Frustrating spins 1/2 on a polyhedron of 12 triangles and 1 hexagon

All 10 sites have spin s = 1/2. H = Σ J Sᵢ·Sⱼ over 21 bonds:
J = 1 on 1–2, 1–6, 1–8, 2–9, 3–4, 3–9, 4–5, 4–10, 5–7, 6–7, 7–8, 7–10, 8–9, 9–10
J = x on 2–3, 2–8, 3–10, 5–6, 5–10, 6–8, 8–10
As x rises from 0, bound the first point x* at which the ground state's total spin changes.

Bounds are rounded outwards (lower ones down, upper ones up), and the intercepts and slopes of the states' lines are rounded up. Percentages come from the printed bounds.

Write H = A + xB. For x ≤ 0, Lieb–Mattis applies to the sublattices {1,4,7,9} and {2,3,5,6,8,10}, of spins 4×1/2 = 2 and 6×1/2 = 3, so S = 1. Let E be the lowest energy with S = 1, and F that of the other 5 sectors. Certified diagonalization (<0.1 s) gives, at x = 0:
S | multiplets | energy ≥ | slope ⟨B⟩ ≤
0 | 42 | −4.582 | 0.228
1 | 90 | −5.285 | 1.568
2 | 75 | −3.966 | 1.620
3 | 35 | −2.097 | 1.650
4 | 9 | 0.392 | 1.664
The one sector left out has energy ≥ 3.499.

Split B into solvable pieces, with S(…) summing spins:
  0.5 S₈·S(2,6,10) ≥ −0.5×(1/2)×(3/2 + 1) = −0.625; likewise S₁₀·S(3,5,8)
  0.5 S₂·S(3,8) ≥ −0.5×(1/2)×(1 + 1) = −0.5; likewise S₃·S(2,10), S₅·S(6,10) and S₆·S(5,8)
Pairs in several pieces get their full J: 2×0.5 = 1 on 2–3, 2–8, 8–10 (and pairs equivalent by symmetry). So B ≥ −2×0.625 − 4×0.5 = −3.25. By Weyl, F ≥ −4.582 − 3.25x while E's state at x = 0 gives E ≤ −5.284 + 1.568x, so x* ≥ 0.702/4.818 ≥ 0.145.

E and F are concave, so they lie above their chords and below their states' lines ⟨A⟩ + x⟨B⟩. The spin holds while one of E's lines is under F's chords, and has changed once one of F's lines is under E's chords. A coarse scan first finds the spin changed at x = 0.5, so start there.
x = 0.5: E ≥ −4.527 with line −5.244 + 1.437x, and F ≥ −4.634 (S = 0) with line −4.402 − 0.46x.
  −5.244 + 1.437x minus F's chord is −0.662 at 0 and 0.1085 at 0.5, so x* ≥ 0.5×0.662/0.7705 ≥ 0.429.
  −4.402 − 0.46x minus E's chord is 0.883 at 0 and −0.105 at 0.5, so x* ≤ 0.5×0.883/0.988 ≤ 0.447.
x = 0.44: E ≥ −4.6134 with line −5.2584 + 1.4662x, and F ≥ −4.608 (S = 0) with line −4.4408 − 0.3796x.
  [0, 0.44] is safe: at worst, at 0.44, −4.613 < −4.608.
  −5.2584 + 1.4662x minus F's chord is −0.005272 at 0.44 and 0.1087 at 0.5, so x* ≥ 0.44 + 0.06×0.005272/0.113972 ≥ 0.4427.
  −4.4408 − 0.3796x minus E's chord is 0.005576 at 0.44 and −0.1036 at 0.5, so x* ≤ 0.44 + 0.06×0.005576/0.109176 ≤ 0.4431.

So 0.4427 ≤ x* ≤ 0.4431. The width is 0.090% of the lower end, and Weyl's bound reached 33% of that end. To first order in x, S = 0 would cross at (−4.582 + 5.285)/(1.568 − 0.228) ≈ 0.525. Classical spins start to cant near 0.437. Further diagonalization finds a ground state with S = 0 at x = 0.444, 0.5 and 1; S = 1 at x = 1.5, 2 and 3; S = 0 at x = 5 and 10.